Four strictly correlated electrons in a row of three model atoms

On a continuous line, the density ρ is a sum of normalized peaks, with weights 1 for exp(−2|x|), 2 for exp(−|x − 3|) and 1 for exp(−|x − 5|). Pairs at distance d repel with w = 1/d. V is the least mean repulsion of any plan, a joint distribution of the four positions with density ρ.

Bounds on the repulsion are rounded outwards (lower ones down, upper ones up), but the terms of a sum to the nearest. Gaps come from the printed numbers.

Let N(x) be the mean number to the left of x. For falling, convex w, Seidl's plan is optimal (Colombo, De Pascale and Di Marino): draw t uniformly from (0, 1), and put the electrons where N(x) = t, t + 1, t + 2 and t + 3. It keeps the count in every interval as steady as whole numbers allow. Here the electrons' territories meet at x = 0.75, 2.94 and 4.35.

To bound its energy, cut t into K equal slices. Since w is convex, a pair's mean repulsion in a slice is at least w at its mean distance (Jensen), and at most the chord of w there, drawn across all distances that the positions' ranges allow (w at the least, if they are unbounded). For K = 5, with the chords from unrounded positions:
t | ranges of the positions | mean positions | repulsion ≥ | ≤
0 to 0.2 | −∞ to −0.54, 0.75 to 1.45, 2.94 to 3.13, 4.35 to 4.72 | −1.119, 1.090, 3.033, 4.537 | 0.453 + 0.241 + 0.177 + 0.515 + 0.290 + 0.665 ≥ 2.34 | 2.80
0.2 to 0.4 | −0.54 to −0.17, 1.45 to 2.04, 3.13 to 3.36, 4.72 to 5.06 | −0.335, 1.767, 3.243, 4.893 | 0.47574 + 0.27949 + 0.19128 + 0.67751 + 0.31990 + 0.60606 ≥ 2.54 | 2.66
0.4 to 0.6 | −0.17 to 0.05, 2.04 to 2.43, 3.36 to 3.64, 5.06 to 5.46 | −0.06, 2.25, 3.50, 5.25 | 0.433 + 0.281 + 0.188 + 0.800 + 0.333 + 0.571 ≥ 2.60 | 2.71
0.6 to 0.8 | 0.05 to 0.30, 2.43 to 2.71, 3.64 to 3.97, 5.46 to 6.16 | 0.17, 2.58, 3.80, 5.77 | 0.4149 + 0.2755 + 0.1786 + 0.8197 + 0.3135 + 0.5076 ≥ 2.50 | 2.62
0.8 to 1 | 0.30 to 0.75, 2.71 to 2.94, 3.97 to 4.35, 6.16 to ∞ | 0.503, 2.829, 4.157, 7.156 | 0.430 + 0.274 + 0.150 + 0.753 + 0.231 + 0.333 ≥ 2.17 | 2.56

Averaging over the slices, with the last upper bound standing for V in gap/V:
K | V ≥ | V ≤ | gap/V | time
1 | 2.37 | no bound | – | 0.01 s
2 | 2.40 | 3.83 | 58% | 0.02 s
5 | 2.430 | 2.670 | 9.8% | 0.03 s
20 | 2.4462 | 2.4690 | 0.93% | 0.1 s
100 | 2.44807 | 2.45023 | 0.088% | 0.5 s
500 | 2.448286 | 2.448546 | 0.011% | 3 s

The dual certificate is the Kantorovich potential u, whose slope at x is the leftward force from the other electrons when one is at x. With u(−∞) = 0, uncertified and from unrounded positions:
x | ρ | N(x) | the others | u′ | u
−2 | 0.026 | 0.016 | 0.8, 3.0, 4.4 | 0.19 | 0.72
−1 | 0.15 | 0.087 | 1.0, 3.0, 4.5 | 0.34 | 0.98
0 | 1.1 | 0.553 | 2.4, 3.6, 5.4 | 0.29 | 1.33
1 | 0.28 | 1.077 | −1.1, 3.0, 4.5 | 0.10 | 1.57
2 | 0.41 | 1.384 | −0.2, 3.3, 5.0 | 0.46 | 1.81
3 | 1.1 | 2.066 | −1.2, 1.0, 4.5 | 0.16 | 2.33
4 | 0.55 | 2.816 | 0.3, 2.7, 6.2 | −0.50 | 2.01
5 | 0.64 | 3.365 | −0.2, 2.0, 3.3 | −0.50 | 1.48
6 | 0.23 | 3.766 | 0.3, 2.7, 3.9 | −0.35 | 1.04
7 | 0.086 | 3.914 | 0.5, 2.8, 4.2 | −0.21 | 0.77
8 | 0.032 | 3.968 | 0.7, 2.9, 4.3 | −0.13 | 0.61
9 | 0.012 | 3.988 | 0.7, 2.9, 4.3 | −0.09 | 0.50

Moving the peaks, with their shapes fixed (K = 200):
centres | V ≥ | V ≤
0, 1.5, 2.5 | 3.67725 | 3.67825
0, 2.25, 3.75 | 2.93738 | 2.93834
0, 4.5, 7.5 | 1.86198 | 1.86261
0, 6, 10 | 1.53428 | 1.53478